Which excitation classes a density-matrix bound needs: heptafulvene (C₈H₈), (8e, 8o)

The model geometry is planar C2v, with these bond lengths in Å: C1–C2 1.35; C2–C3, C2–C8 1.45; C3–C4, C7–C8 1.34; C4–C5, C6–C7 1.44; C5–C6 1.35; C1–H1, C1–H2 1.08; C3–H3, C8–H8 1.08; C4–H4, C7–H7 1.08; C5–H5, C6–H6 1.08. Angles: C3–C2–C1 119°, C4–C3–C2 131°, H1–C1–C2 122°, H3–C3–C2 113°, H4–C4–C3 116°, H5–C5–C4 115°. H is the Coulomb Hamiltonian of 8 electrons in the 8 natural orbitals of a ¹A₁ CASSCF/6-31G solution, with 24 inner orbitals (14 a₁, 10 b₂) kept full. This finite model is defined by its integrals in double precision, and its lower bounds say nothing about the continuum.

Orbitals (C2v labels; main atomic weights):
1 (b₁): π(C–C); C3/C8 2p 28%, C4/C7 2p 25%, C5/C6 2p 23%
2 (b₁): π(C1–C2, C5–C6); C5/C6 2p 44%, C2 2p 26%
3 (a₂): π(C3–C4, C7–C8); C4/C7 2p 52%, C3/C8 2p 43%
4 (b₁): mixed π; C5/C6 2p 27%, C1 2p 26%, C3/C8 2p 23%
5 (a₂): mixed π; C5/C6 2p 45%, C3/C8 2p 41%
6 (b₁): π*(C1–C2); C1 2p 36%, C4/C7 2p 33%, C2 2p 18%
7 (a₂): π*(C–C); C5/C6 2p 50%, C4/C7 2p 34%
8 (b₁): π*(C–C); C3/C8 2p 36%, C2 2p 33%, C4/C7 2p 18%

The determinant Φ with occupations |22220000⟩ lies at −307.4219 hartree. E is H's lowest singlet eigenvalue, in millihartree (mEh) from there, and −E will be called the correlation energy. If operators are sorted by whether each index is filled or empty in Φ, which classes tighten the lower bound?

Energy bounds are rounded outwards (lower ones down, upper ones up). The gaps and percentages that follow come from the printed numbers.

⟨H⟩ is linear in the one- and two-electron density matrices (the moments), so its minimum under conditions that every state obeys is a lower bound, here certified in interval arithmetic. The minimizing moments are called the optimum. With annihilators a, occupations n = a†a and their total N, ⟨B†B⟩ ≥ 0 for any linear combination B of monomials aa (D), a†a† (Q) or a†a (G). For aaa (T1) or a†aa (T2), the three-electron terms cancel in ⟨B†B + BB†⟩ ≥ 0. The moments are spin-invariant, and obey the sum rules ⟨X(N − 8)⟩ = ⟨XS_z⟩ = 0 for X = 1 or a†a.

Full CI (900 ¹A₁ functions) gives a state Ψ with the leading weights |22220000⟩ 0.812, |22200200⟩ 0.019, |22111100⟩ 0.015, |22202000⟩ 0.014, |21210200⟩ 0.011, |21212000⟩ 0.010 and occupations 1.945, 1.913, 1.909, 1.832, 0.148, 0.141, 0.059, 0.055. Ψ proves E ≤ −120.454 and is numerically exact, so a lower bound's gap to that is its own slack. DQG gives E ≥ −135.75 in 0.7 s, a gap of 15.296 mEh, or 13% of the correlation energy.

Write o for an annihilator on the filled orbitals 1, 2, 3 and 4, and v for one on the empty 5, 6, 7 and 8. The column Φ has ⟨B†B⟩, or ⟨B†B + BB†⟩, in Φ for a monomial B on distinct spin orbitals. Moments are uncertified. Barring one class of monomials from the B of DQG gives:
class | monomials | Φ | E ≥ without it | factor on the gap
oo (D) | C(8,2) = 28 | 1 | −138.93 | ×1.21
ov (D) | 8×8 = 64 | 0 | −138.55 | ×1.18
vv (D) | C(8,2) = 28 | 0 | −139.09 | ×1.22
o†o† (Q) | C(8,2) = 28 | 0 | −138.44 | ×1.18
o†v† (Q) | 8×8 = 64 | 0 | −139.07 | ×1.22
v†v† (Q) | C(8,2) = 28 | 1 | −138.42 | ×1.17
o†o (G) | 8×8 = 64 | 0 | −454 | ×21.8
o†v (G) | 8×8 = 64 | 0 | −295.1 | ×11.4
v†o (G) | 8×8 = 64 | 1 | −259.1 | ×9.06
v†v (G) | 8×8 = 64 | 0 | −498 | ×24.7

Without vv, the optimum violates D, for example on orbitals 4, 5 [mixed π] and 6 [π*(C1–C2)]. Take B₁ = a₄↓a₄↑, B₂ = a₆↓a₆↑ and B₃ = a₅↓a₅↑.
rounded mean of | Ψ | optimum
B₁†B₁ = n₄↑n₄↓ | 0.874 | 0.859
B₂†B₂ = n₆↑n₆↓ | 0.044 | 0.050
B₃†B₃ = n₅↑n₅↓ | 0.042 | 0.045
B₁†B₂ = a†₄↑a†₄↓a₆↓a₆↑ | −0.135 | −0.179
B₁†B₃ = a†₄↑a†₄↓a₅↓a₅↑ | −0.117 | −0.078
B₂†B₃ = a†₆↑a†₆↓a₅↓a₅↑ | 0.013 | −0.013
For B = B₁ + 4B₂ + 3B₃, the last column gives ⟨B†B⟩ = 0.859 + 16×0.050 + 9×0.045 − 8×0.179 − 6×0.078 − 24×0.013 = −0.148, against 0.486 in Ψ.

Without o†v†, the optimum violates Q, for example on orbitals 1 [π(C–C)], 2 [π(C1–C2, C5–C6)], 3 [π(C3–C4, C7–C8)], 5 [mixed π] and 8 [π*(C–C)]. Take B₁ = a†₃↑a†₈↓, B₂ = a†₂↑a†₅↓ and B₃ = a†₁↑a†₅↓.
rounded mean of | Ψ | optimum
B₁†B₁ = (1−n₃↑)(1−n₈↓) = 1 − n₃↑ − n₈↓ + n₃↑n₈↓ | 0.0366 | 0.0329
B₂†B₂ = (1−n₂↑)(1−n₅↓) = 1 − n₂↑ − n₅↓ + n₂↑n₅↓ | 0.0273 | 0.0120
B₃†B₃ = (1−n₁↑)(1−n₅↓) = 1 − n₁↑ − n₅↓ + n₁↑n₅↓ | 0.0196 | 0.0060
B₁†B₂ = a₈↓a₃↑a†₂↑a†₅↓ = a†₂↑a†₅↓a₈↓a₃↑ | 0.0037 | 0.0073
B₁†B₃ = a₈↓a₃↑a†₁↑a†₅↓ = a†₁↑a†₅↓a₈↓a₃↑ | −0.0084 | −0.0099
B₂†B₃ = −(1 − n₅↓)a†₁↑a₂↑ | −0.0024 | 0.0054
For B = B₁ − B₂ + 2B₃, the last column gives ⟨B†B⟩ = 0.0329 + 0.0120 + 4×0.0060 − 2×0.0073 − 4×0.0099 − 4×0.0054 = −0.0069, against 0.1109 in Ψ.

Without v†v, the optimum violates G, for example on orbitals 1 [π(C–C)], 3 [π(C3–C4, C7–C8)], 5 [mixed π], 6 [π*(C1–C2)] and 7, 8 [π*(C–C)]. Take B₁ = a†₃↑a₁↑, B₂ = a†₅↑a₈↑ and B₃ = a†₆↓a₇↓.
rounded mean of | Ψ | optimum
B₁†B₁ = n₁↑(1−n₃↑) = n₁↑ − n₁↑n₃↑ | 0.044 | 0.259
B₂†B₂ = (1−n₅↑)n₈↑ = n₈↑ − n₅↑n₈↑ | 0.025 | 0.151
B₃†B₃ = (1−n₆↓)n₇↓ = n₇↓ − n₆↓n₇↓ | 0.027 | 0.143
B₁†B₂ = a†₁↑a₃↑a†₅↑a₈↑ = a†₁↑a†₅↑a₈↑a₃↑ | −0.007 | −0.209
B₁†B₃ = a†₁↑a₃↑a†₆↓a₇↓ = a†₁↑a†₆↓a₇↓a₃↑ | −0.009 | −0.150
B₂†B₃ = a†₈↑a₅↑a†₆↓a₇↓ = −a†₆↓a†₈↑a₇↓a₅↑ | 0.003 | −0.133
For B = B₁ + B₂ + B₃, the last column gives ⟨B†B⟩ = 0.259 + 0.151 + 0.143 − 2×0.209 − 2×0.150 − 2×0.133 = −0.431, against 0.070 in Ψ.

Now add one three-index class to DQG. An eigenvalue is the least value of a condition's mean square over B with coefficients of norm 1, here at the DQG optimum (– if above −10⁻⁵).
class | monomials | Φ | eigenvalue | E ≥ | gap closed
ooo (T1) | C(8,3) = 56 | 1 | – | −135.75 | 0%
oov (T1) | C(8,2)×8 = 224 | 0 | −0.013 | −133.22 | 17%
ovv (T1) | 8×C(8,2) = 224 | 0 | −0.012 | −132.94 | 18%
vvv (T1) | C(8,3) = 56 | 1 | – | −135.75 | 0%
o†oo (T2) | 8×C(8,2) = 224 | 0 | −0.0070 | −135.51 | 1.6%
o†ov (T2) | 8×8×8 = 512 | 0 | −0.015 | −133.17 | 17%
o†vv (T2) | 8×C(8,2) = 224 | 1 | – | −135.75 | 0%
v†oo (T2) | 8×C(8,2) = 224 | 1 | – | −135.75 | 0%
v†ov (T2) | 8×8×8 = 512 | 0 | −0.012 | −133.32 | 16%
v†vv (T2) | 8×C(8,2) = 224 | 0 | −0.0079 | −135.53 | 1.4%

Within ovv, the DQG optimum violates T1, for example on orbitals 1 [π(C–C)], 2 [π(C1–C2, C5–C6)], 5 [mixed π] and 8 [π*(C–C)]. Take B₁ = a₈↑a₅↑a₂↓, B₂ = a₈↓a₅↑a₁↑ and B₃ = a₈↑a₅↑a₁↓ (braces are anticommutators).
rounded mean of | Ψ | DQG
{B₁†, B₁} = n₂↓n₅↑n₈↑ + (1−n₂↓)(1−n₅↑)(1−n₈↑) = 1 − n₂↓ − n₅↑ − n₈↑ + n₂↓n₅↑ + n₂↓n₈↑ + n₅↑n₈↑ | 0.0229 | 0.0118
{B₂†, B₂} = n₁↑n₅↑n₈↓ + (1−n₁↑)(1−n₅↑)(1−n₈↓) | 0.0168 | 0.0065
{B₃†, B₃} = n₁↓n₅↑n₈↑ + (1−n₁↓)(1−n₅↑)(1−n₈↑) | 0.0142 | 0.0030
{B₁†, B₂} = [n₅↑ + (1−n₅↑)]a†₂↓a†₈↑a₈↓a₁↑ = a†₂↓a†₈↑a₈↓a₁↑ | −0.0017 | −0.0011
{B₁†, B₃} = [n₅↑n₈↑ − (1−n₅↑)(1−n₈↑)]a†₂↓a₁↓ = −(1 − n₅↑ − n₈↑)a†₂↓a₁↓ | 0.0028 | 0.0068
{B₂†, B₃} = [n₅↑ + (1−n₅↑)]a†₁↑a†₈↓a₈↑a₁↓ = a†₁↑a†₈↓a₈↑a₁↓ | 0.0019 | 0.0048
For B = B₁ + B₂ − 2B₃, the last column gives ⟨B†B + BB†⟩ = 0.0118 + 0.0065 + 4×0.0030 − 2×0.0011 − 4×0.0068 − 4×0.0048 = −0.0183, against 0.0743 in Ψ. Alone, this 3×3 block gives E ≥ −135.73, closing 0.1% of the gap.

Two classes in the same B also bring their cross terms. The best six of the 21 pairs within T1 or T2:
pair | their separate shares | E ≥ | gap closed
oov with ovv | 17% and 18% | −129.37 | 42%
o†ov with v†ov | 17% and 16% | −129.42 | 41%
o†ov with v†vv | 17% and 1.4% | −130.48 | 34%
o†oo with v†ov | 1.6% and 16% | −130.77 | 33%
ooo with ovv | 0% and 18% | −131.47 | 28%
o†vv with v†ov | 0% and 16% | −131.52 | 28%

Across oov and ovv, the DQG optimum violates T1, for example on orbitals 1 [π(C–C)], 2 [π(C1–C2, C5–C6)], 3 [π(C3–C4, C7–C8)], 4, 5 [mixed π], 6 [π*(C1–C2)] and 7 [π*(C–C)]. Take B₁ = a₇↑a₅↑a₂↑, B₂ = a₇↑a₄↑a₃↑, B₃ = a₇↑a₅↑a₁↑ and B₄ = a₆↑a₄↑a₂↑, with {B₃†, B₄} = 0.
rounded mean of | Ψ | DQG
{B₁†, B₁} = n₂↑n₅↑n₇↑ + (1−n₂↑)(1−n₅↑)(1−n₇↑) = 1 − n₂↑ − n₅↑ − n₇↑ + n₂↑n₅↑ + n₂↑n₇↑ + n₅↑n₇↑ | 0.0201 | 0.0085
{B₂†, B₂} = n₃↑n₄↑n₇↑ + (1−n₃↑)(1−n₄↑)(1−n₇↑) | 0.0131 | 0.0085
{B₃†, B₃} = n₁↑n₅↑n₇↑ + (1−n₁↑)(1−n₅↑)(1−n₇↑) | 0.0124 | 0.0037
{B₄†, B₄} = n₂↑n₄↑n₆↑ + (1−n₂↑)(1−n₄↑)(1−n₆↑) | 0.0169 | 0.0015
{B₁†, B₂} = [n₇↑ + (1−n₇↑)]a†₂↑a†₅↑a₄↑a₃↑ = a†₂↑a†₅↑a₄↑a₃↑ | 0.0005 | 0.0011
{B₁†, B₃} = [n₅↑n₇↑ − (1−n₅↑)(1−n₇↑)]a†₂↑a₁↑ = −(1 − n₅↑ − n₇↑)a†₂↑a₁↑ | −0.0096 | −0.0051
{B₁†, B₄} = [n₂↑ + (1−n₂↑)]a†₅↑a†₇↑a₆↑a₄↑ = a†₅↑a†₇↑a₆↑a₄↑ | 0.0004 | 0.0013
{B₂†, B₃} = [n₇↑ + (1−n₇↑)]a†₃↑a†₄↑a₅↑a₁↑ = a†₃↑a†₄↑a₅↑a₁↑ | −0.0003 | 0.0024
{B₂†, B₄} = [n₄↑ + (1−n₄↑)]a†₃↑a†₇↑a₆↑a₂↑ = a†₃↑a†₇↑a₆↑a₂↑ | −0.0014 | −0.0037
For B = B₁ − B₂ + B₃ − B₄, the last column gives ⟨B†B + BB†⟩ = 0.0085 + 0.0085 + 0.0037 + 0.0015 − 2×0.0011 − 2×0.0051 − 2×0.0013 − 2×0.0024 − 2×0.0037 = −0.0050, against 0.0393 in Ψ. Alone, this 4×4 block gives E ≥ −135.73, closing 0.1% of the gap.

Across o†ov and v†vv, the DQG optimum violates T2, for example on orbitals 1 [π(C–C)], 5 [mixed π], 6 [π*(C1–C2)] and 7, 8 [π*(C–C)]. Take B₁ = a†₈↓a₇↑a₆↑, B₂ = a†₁↓a₅↑a₁↑ and B₃ = a†₇↓a₇↑a₅↑, with {B₁†, B₂} = 0.
rounded mean of | Ψ | DQG
{B₁†, B₁} = n₆↑n₇↑(1−n₈↓) + (1−n₆↑)(1−n₇↑)n₈↓ = n₈↓ + n₆↑n₇↑ − n₆↑n₈↓ − n₇↑n₈↓ | 0.01406 | 0.01537
{B₂†, B₂} = n₁↑(1−n₁↓)n₅↑ + (1−n₁↑)n₁↓(1−n₅↑) | 0.01843 | 0.01345
{B₃†, B₃} = n₅↑n₇↑(1−n₇↓) + (1−n₅↑)(1−n₇↑)n₇↓ | 0.00877 | 0.00407
{B₁†, B₃} = −[n₇↑ + (1−n₇↑)]a†₆↑a†₇↓a₈↓a₅↑ = −a†₆↑a†₇↓a₈↓a₅↑ | −0.00446 | −0.00709
{B₂†, B₃} = −[n₅↑ + (1−n₅↑)]a†₁↑a†₇↓a₇↑a₁↓ = −a†₁↑a†₇↓a₇↑a₁↓ | −0.00219 | −0.00490
For B = B₁ + B₂ + 2B₃, the last column gives ⟨B†B + BB†⟩ = 0.01537 + 0.01345 + 4×0.00407 − 4×0.00709 − 4×0.00490 = −0.00286, against 0.04097 in Ψ. Alone, this 3×3 block gains next to nothing.

From the best pair, classes are added according to the eigenvalue that they expose at the last optimum.
added | eigenvalue | spin-adapted operators | E ≥ | gap over −E | DQG gap closed | seconds
oov, ovv | −0.016 | 176 | −129.37 | 7.4% | 42% | 0.7
vvv | −0.0090 | 200 | −127.00 | 5.4% | 57% | 0.8
ooo | −0.0026 | 224 | −125.90 | 4.5% | 64% | 0.7
o†ov | −0.00083 | 416 | −125.83 | 4.5% | 65% | 1.0
v†oo | −0.0015 | 504 | −125.54 | 4.2% | 67% | 1.3
v†vv | −0.0041 | 592 | −124.29 | 3.2% | 75% | 1.5
v†ov | −0.0013 | 784 | −123.14 | 2.2% | 82% | 3.2
o†oo | −0.0014 | 872 | −122.237 | 1.5% | 88% | 4.5
o†vv | −0.00048 | 960 | −121.060 | 0.50% | 96% | 5.9

With 18% of the operators, oov and ovv bring 43% of what all of T1 and T2 bring.